Cutting a C₂₃H₁₇ cation with four hexagons into fragments: lower bounds in the Hubbard model

The neutral parent is C₂₃H₁₇, with the SMILES [CH2]c1ccc(C=Cc2c3ccccc3cc3ccccc23)cc1. Its 23 carbons, numbered in that order, have one π orbital each, and the 26 bonds are 1–2–…–21, 22–23, 2–23, 5–22, 8–21, 9–14 and 16–21. The Hamiltonian is H = −t Σ hᵢⱼ + U Σ nᵢ↑nᵢ↓, where hᵢⱼ = Σσ (c†ᵢσ cⱼσ + h.c.) hops along a bond. Here t = 1 and U = 6, so energies are in units of t.

We bound E₀, the lowest energy of this finite lattice model with 22 π electrons, using interacting pieces of at most six atoms.

Bounds are rounded outwards (lower ones down, upper ones up, after a tiny safety margin that can shift even round values). Gaps and percentages come from the printed numbers.

From above, the best determinant found, which breaks spin symmetry with |n↑ − n↓| up to 0.95, gives −9.339 and a matrix-product state of bond dimension 300 gives E₀ ≤ −12.310, with a hopping energy of −20.6. For a lower bound, put xᵢ = nᵢ − 1 and qᵢ = xᵢ²/2. Since Σxᵢ = −1, the on-site terms equal 6Σqᵢ − 3, and any multiple μ(Σxᵢ + 1) can be subtracted. If H is cut into pieces, E₀ is at least the sum of their lowest eigenvalues, each taken over all electron numbers N and spins S (Anderson's bound).

Start with the bonds. Each term is shared equally among those of the 26 pieces that contain it. Here μ = −3. Like pieces share a row.

piece | how many | N, S | energy ≥
−h₁₂ + 6q₁ + 2q₂ + 3x₁ + x₂ | 1 | 1, 1/2 | −1.0001
−h₂₃ + 2q₂ + 3q₃ + x₂ + (3/2)x₃ | 12 | 2, 0 | −1.1249
−h₃₄ + 3(q₃ + q₄) + (3/2)(x₃ + x₄) | 9 | 1, 1/2 or 2, 0 | −1.0001
−h₈₉ + 2(q₈ + q₉) + x₈ + x₉ | 4 | 2, 0 | −1.2361

So E₀ ≥ −1.0001 − 12×1.1249 − 9×1.0001 − 4×1.2361 = −28.4442. The pieces' ground states disagree: ⟨q₂⟩ is 0.122 in {2, 3} but 0.250 in {1, 2} (the symmetry-averaged trial state has 0.083). Moving a little of a term to the piece where it contributes the higher energy raises the sum.

The next table tunes the shares, then adds a free-electron piece that spans the whole graph (its minimum is −Σ|one-electron levels|), and then lets overlapping pieces trade terms Sᵢ·Sⱼ, xᵢxⱼ and longer hops that cancel in the sum. Each entry has its own tuned μ. A piece that lies inside a larger one is dropped. A linking piece is a bond that those rings miss, with its neighbours if that makes at most six.

pieces | how many | atoms in each | equal | tuned | free piece | trades | gap/hopping energy | seconds
bonds | 26 | 2 | −28.45 | −28.33 | −24.11 | −24.11 | 57% | 1.4
stars (an atom and its neighbours) | 22 | 3–4 | −17.50 | −15.74 | −15.74 | −15.67 | 16% | 2.7
connected triples | 36 | 3 | −19.29 | −17.82 | −17.81 | −17.70 | 26% | 2.8
hexagons with linking pieces | 8 | 4–6 | −15.68 | −14.53 | −14.53 | −14.38 | 10% | 14
connected sets of four | 56 | 4 | −18.60 | −15.15 | −15.15 | −14.88 | 12% | 22
bonds with all their neighbours | 25 | 4–6 | −16.89 | −14.59 | −14.59 | −14.33 | 9.8% | 22

For the bonds with all their neighbours, the three steps remove 50%, 0% and 6% of the equal shares' gap.

Here is a whole certificate on the hexagons with linking pieces, with the shares from the column “tuned” rounded. Here μ = −1.7, which leaves a constant of −1.3. One piece is left with no terms. Copies are images under the symmetries of H. A piece's slack is its mean in the symmetry-averaged trial state less its bound.

piece | copies | N, S | energy ≥ | slack
−h₁₂ − 0.5(h₂₃ + h₂,₂₃) + 6q₁ + 4.2q₂ + 0.8(q₃ + q₂₃) + 1.7x₁ + 1.2x₂ + 0.3(x₃ + x₂₃) | 1 | 3, 1/2 | −1.043 | 0.169
−0.5(h₂₃ + h₂,₂₃) − (h₃₄ + h₂₂,₂₃) − 0.6(h₄₅ + h₅,₂₂) + 1.8q₂ + 5.2(q₃ + q₄ + q₂₂ + q₂₃) + 2.2q₅ + 0.5x₂ + 1.4(x₃ + x₂₃) + 1.5(x₄ + x₂₂) + 0.7x₅ | 1 | 6, 0 | −2.003 | 0.264
−0.4(h₄₅ + h₅,₂₂) − h₅₆ − 0.6h₆₇ + 0.8(q₄ + q₂₂) + 3.8q₅ + 5q₆ + 1.7q₇ + 0.2(x₄ + x₂₂) + x₅ + 1.2x₆ + 0.6x₇ | 1 | 4, 0 | −1.250 | 0.255
−0.4h₆₇ − h₇₈ − 0.8(h₈₉ + h₈,₂₁) + q₆ + 4.3q₇ + 5.3q₈ + 1.3(q₉ + q₂₁) + 0.5x₆ + 1.1x₇ + 1.3x₈ + 0.3(x₉ + x₂₁) | 1 | 4, 1 | −1.648 | 0.416
−0.2(h₈₉ + h₈,₂₁) − 0.3(h₉,₁₄ + h₁₆,₂₁) − (h₁₄,₁₅ + h₁₅,₁₆) + 0.7q₈ + 1.2(q₉ + q₂₁) + 2.8(q₁₄ + q₁₆) + 6q₁₅ + 0.4x₈ + 0.3(x₉ + x₂₁) + 0.5(x₁₄ + x₁₆) + 1.7x₁₅ | 1 | 5, 1/2 | −1.687 | 0.512
−(h₉,₁₀ + h₁₀,₁₁ + h₁₁,₁₂ + h₁₂,₁₃ + h₁₃,₁₄) − 0.7h₉,₁₄ + 3.5q₉ + 6(q₁₀ + q₁₁ + q₁₂ + q₁₃) + 3.2q₁₄ + 1.1x₉ + 1.7(x₁₀ + x₁₁ + x₁₂ + x₁₃) + 1.2x₁₄ | 2 | 6, 0 | −2.818 | 0.320

So E₀ ≥ −1.3 − 1.043 − 2.003 − 1.250 − 1.648 − 1.687 − 2×2.818 = −14.567. The slacks of all copies add up to 2.256, which is this certificate's gap up to rounding, and 28% of that lies in the piece on {9, 10, 11, 12, 13, 14} and its image. The best entry in the table of all the cuts gives −14.33 ≤ E₀ ≤ −12.310.